Bound states of a tree with nine attractive vertices and one lead

The wires are AB, BC, BD, BE, DG, GI, IJ, JK, KL, KM, MN of length 1; CF, FH of length 2. A half-infinite lead starts at L. A continuous ψ has the energy ∫ψ′² + Σαψ(vertex)², with α = −1 at B, C, D, F, G, K, L, M and N; α = 0 at E and H; α = 2 at A, I and J. Count the levels λ = −κ² below the continuum, and bound them.

Bounds on λ and κ are rounded outwards (lower ones down, upper ones up), and for the supersolution κ coth κℓ is rounded down and κ/sinh κℓ up. Percentages and factors come from the printed bounds, and are rounded up.

For given vertex values, named after the vertices, the least energy is approached with ψ linear on the wires and nearly constant on the leads:

3A² + 3B² + C²/2 + D² + E² + G² + H²/2 + 4I² + 4J² + 2K² + M² − 2AB − 2BC − 2BD − 2BE − CF − 2DG − FH − 2GI − 2IJ − 2JK − 2KL − 2KM − 2MN
= 3(A − B/3)² + (E − B)² + (1/2)(H − F)² − (1/2)(F + C)² + (C − B)² + (2/3)(B − 3D/2)² − (1/2)(D + 2G)² + 3(G − I/3)² + (11/3)(I − 3J/11)² + (41/11)(J − 11K/41)² + (71/41)(K − 41L/71 − 41M/71)² − (41/71)(L + M)² + (M − N)² − N².

With four negative squares, there are exactly four negative levels.

Cutting every wire at its midpoint lowers all levels, and forcing ψ = 0 at a vertex's neighbours raises the lowest. Either way, each attractive vertex is left at the centre of a star, whose κ solves one equation.

vertex | cut star | pinned star
B | κ[4 tanh(κ/2)] = 1, κ ≤ 0.723 | unbound: Σ1/ℓ = 4 ≥ 1
C | κ[tanh(κ/2) + tanh(κ)] = 1, κ ≤ 0.888 | unbound: Σ1/ℓ = 3/2 ≥ 1
D, G, M | κ[2 tanh(κ/2)] = 1, κ ≤ 1.044 | unbound: Σ1/ℓ = 2 ≥ 1
F | κ[2 tanh(κ)] = 1, κ ≤ 0.772 | unbound: Σ1/ℓ = 1 ≥ 1
K | κ[3 tanh(κ/2)] = 1, κ ≤ 0.84 | unbound: Σ1/ℓ = 3 ≥ 1
L | κ[1 + tanh(κ/2)] = 1, κ ≤ 0.739 | unbound: Σ1/ℓ = 1 ≥ 1
N | κ[tanh(κ/2)] = 1, κ ≤ 1.544 | unbound: Σ1/ℓ = 1 ≥ 1

So λ₁ ≥ −2.39. No pinned star binds, though the network does.

For given vertex values, the least energy plus κ²∫ψ² is a quadratic form. Its matrix Q has the diagonal α + κ×(leads) + Σκ coth κℓ and the off-diagonals −κ/sinh κℓ. At κ = 1.17, (κ coth κℓ, κ/sinh κℓ) is (1.419, 0.804) for ℓ = 1; (1.191, 0.228) for ℓ = 2. Rounded down and applied to (1, 1, 1, 1, 1, 1, 1, 1, 1, 2, 9, 5, 26, 50), Q gives

A: 3.419×1 − 0.804×1 = 2.615
B: 4.676×1 − 0.804×(1 + 1 + 1 + 1) = 1.46
C: 1.610×1 − 0.804×1 − 0.228×1 = 0.578
D: 1.838×1 − 0.804×(1 + 1) = 0.23
E: 1.419×1 − 0.804×1 = 0.615
F: 1.382×1 − 0.228×(1 + 1) = 0.926
G: 1.838×1 − 0.804×(1 + 1) = 0.23
H: 1.191×1 − 0.228×1 = 0.963
I: 4.838×1 − 0.804×(1 + 2) = 2.426
J: 4.838×2 − 0.804×(1 + 9) = 1.636
K: 3.257×9 − 0.804×(2 + 5 + 26) = 2.781
L: 1.589×5 − 0.804×9 = 0.709
M: 1.838×26 − 0.804×(9 + 50) = 0.352
N: 0.419×50 − 0.804×26 = 0.046

Such a positive vector with no negative row (a supersolution) makes Q positive semidefinite, so λ₁ ≥ −1.3689. In general Q has one negative pivot for each level below −κ². Take the pivots from A to N.

At κ = 1.159 they are 3.41, 4.46, 1.45, 1.66, 1.24, 1.33, 1.43, 1.14, 4.37, 4.68, 3.10, 1.36, 1.58, 0.00062, and at 1.158 the negative one is N's −0.00078, so −1.3433 ≤ λ₁ ≤ −1.3409.
At κ = 0.72 they are 3.17, 3.40, 0.725, 1.00, 0.724, 0.378, 0.274, 0.349, 0.271, 1.22, 1.81, 0.420, 0.349, −2.25, and at 0.719 the negative ones are J's −4.6 and N's −0.83, so −0.5184 ≤ λ₂ ≤ −0.5169.
At κ = 0.545 they are 3.10, 3.10, 0.488, 0.726, 0.326, −0.577, 0.862, 0.267, 0.332, 1.46, 1.67, 0.10, −2.30, 0.491, and at 0.544 the negative ones are F's −0.59, K's −0.30 and N's −0.43, so −0.2971 ≤ λ₃ ≤ −0.2959.
At κ = 0.417 they are 3.06, 2.92, 0.345, 0.488, −0.371, 1.74, 0.132, −2.31, 5.65, 3.95, 1.93, −0.014, 17.5, 0.0034, and at 0.416 the negative ones are E's −0.38, H's −2.4, L's −0.016 and N's −0.0028, so −0.17389 ≤ λ₄ ≤ −0.17305.

Against those upper bounds, κ² of the deepest cut stars overstates the binding energies by at most 78%, a factor of 2.2, a factor of 3.7 and a factor of 6.3, and the supersolution, with κ set just above the numerical ground state's, overstates the first by at most 2.1%.

With R the inverse of the zero-energy form's matrix, changing one α by −1/Rᵥᵥ makes that form singular, and a level passes through zero.

vertex | α | Rᵥᵥ | the count becomes
A | 2 | 15/41 | 5 for α < −11/15 ≈ −0.733
B | −1 | 12/41 | 5 for α < −53/12 ≈ −4.42
C | −1 | 53/41 | 5 for α < −94/53 ≈ −1.77
D | −1 | −22/41 | 3 for α ≥ 19/22 ≈ 0.864
E | 0 | 53/41 | 5 for α < −41/53 ≈ −0.774
F | −1 | −29/41 | 3 for α ≥ 12/29 ≈ 0.414
G | −1 | 15/41 | 5 for α < −56/15 ≈ −3.73
H | 0 | 53/41 | 5 for α < −41/53 ≈ −0.774
I | 2 | 12/41 | 5 for α < −17/12 ≈ −1.42
J | 2 | 11/41 | 5 for α < −19/11 ≈ −1.73
K | −1 | 0 | 4 for every α
L | −1 | −71/41 | 3 for α ≥ −30/71 ≈ −0.423
M | −1 | 0 | 4 for every α
N | −1 | −1 | 3 for α ≥ 0